Is there a gap in a qubit chain with the moves 0100 ↔ 1000, 0111 ↔ 1011 and 1001 ↔ 1010?

Each site of an infinite chain has the states |0⟩, |1⟩, and H = Σhᵢ, where hᵢ acts on 4 consecutive sites as 2P₁ + 2P₂ + P₃, with orthogonal projectors on
P₁: 2|0100⟩ − |1000⟩
P₂: |0111⟩ − 2|1011⟩
P₃: |1001⟩ − |1010⟩
Bound Δ, the infimum of the positive spectrum over all finite defects and domain walls between zero-energy states.

All bounds are rounded outwards (lower ones down, upper ones up).

The moves conserve the count N(1). Up to period 3, the repeating patterns on which no term acts are 0 and 1.

Upper bounds. H maps a finite defect in such patterns only to other shapes and positions of it, and any positive level among these is at least Δ (z is the Bloch phase per step, tried at ±1). A search of hundreds of defects for low levels gave these examples:
- …000 1 000… only hops, in steps of 1. On it 5H = 10 − 4z − 4z⁻¹. At z = 1 this is 2/5.
- …111 000 111… reaches more than 1000 shapes. Keeping 3, 10, 40, 200, 1000 of them, always adding the narrowest neighbour (widths up to 4, 7, 11, 22, 47), and minimizing ⟨H²⟩/⟨H⟩, which ignores zero modes, gives Δ ≤ 0.715, 0.0855, 0.0181, 0.0178, 0.0178, the last at z = 1.

On 5 sites, h₁+h₂ splits the strings on which it acts into connected classes:
00100 01000 10000 (and 1 more with this spectrum): [[8,−4,0], [−4,10,−4], [0,−4,2]]/5, eigenvalues 0, 6/5, 14/5
00111 01011 (and 1 more with this spectrum): [[2,−4], [−4,8]]/5, eigenvalues 0, 2
01001 01010 10001 (and 1 more with this spectrum): [[21,−5,−8], [−5,5,0], [−8,0,4]]/10, characteristic polynomial x(5x² − 15x + 6), eigenvalues 0, (15 − √105)/10, (15 + √105)/10
10011 10101 (and 1 more with this spectrum): [[1,−1], [−1,1]]/2, eigenvalues 0, 1

On 7 sites, h₁+h₂+h₃+h₄ has these lowest classes:
0011111 0101111 0110111 0111011 1001111 1010111 1011011: [[4,−8,0,0,0,0,0], [−8,20,−8,0,0,0,0], [0,−8,20,−8,0,0,0], [0,0,−8,20,0,0,−8], [0,0,0,0,9,−13,0], [0,0,0,0,−13,25,−8], [0,0,0,−8,0,−8,32]]/10, eigenvalues 0.00114, 0.114, 0.921, 1.91, …
0100100 0101000 0110000 1000100 1001000 1010000 1100000: [[37,−13,0,−8,0,0,0], [−13,25,−8,0,0,0,0], [0,−8,4,0,0,0,0], [−8,0,0,20,−8,0,0], [0,0,0,−8,25,−13,0], [0,0,0,0,−13,25,−8], [0,0,0,0,0,−8,4]]/10, eigenvalues 0.0168, 0.0687, 0.973, 1.76, …
0100111 0101011 1000111 1001011 1001101 1010011 1010101 1100011: [[25,−13,−8,0,0,0,0,0], [−13,21,0,0,0,0,0,0], [−8,0,8,−8,0,0,0,0], [0,0,−8,21,0,−5,0,0], [0,0,0,0,5,0,−5,0], [0,0,0,−5,0,26,−5,−8], [0,0,0,0,−5,−5,10,0], [0,0,0,0,0,−8,0,4]]/10, eigenvalues 0.00625, 0.110, 0.234, 1.17, …
the 12 strings connected to 0110010: eigenvalues 0.00252, 0.0270, 0.101, 0.364, …
1100100 1101000 1110000: [[21,−13,0], [−13,25,−8], [0,−8,4]]/10, characteristic polynomial 25x³ − 125x² + 119x − 2, eigenvalues 0.0171, 1.25, 3.73

Lower bounds. Let εₘ be the least nonzero level of m consecutive terms with open ends. Terms more than 3 apart commute, so their products are ≥ 0, and ‖h‖ ≤ 2. Squaring the block and adding its translates, as Knabe did, then gives Δ ≥ (mεₘ − 3² × 2)/(m − 3), which no length below makes positive. A semidefinite program also looks for a γ for which H² − γH splits into positive m-term pieces and positive distant products, so Δ ≥ γ.
m | largest matrix | εₘ ≥ | in the class of | unknowns in the program | γ | seconds
4 | 12 | 0.00113 | 0011111 | 62 | fails (≈ −1.8) | 0.09
5 | 22 | 0.000676 | 01110010 | 294 | fails (≈ −0.82) | 0.2
6 | 46 | 0.000171 | 011110010 | 1294 | fails (≈ −0.48) | 1
7 | 138 | 0.00004 | 0111110010 | – | not run | 0.1

So Δ ≤ 0.0178, and none of these lower bounds is positive.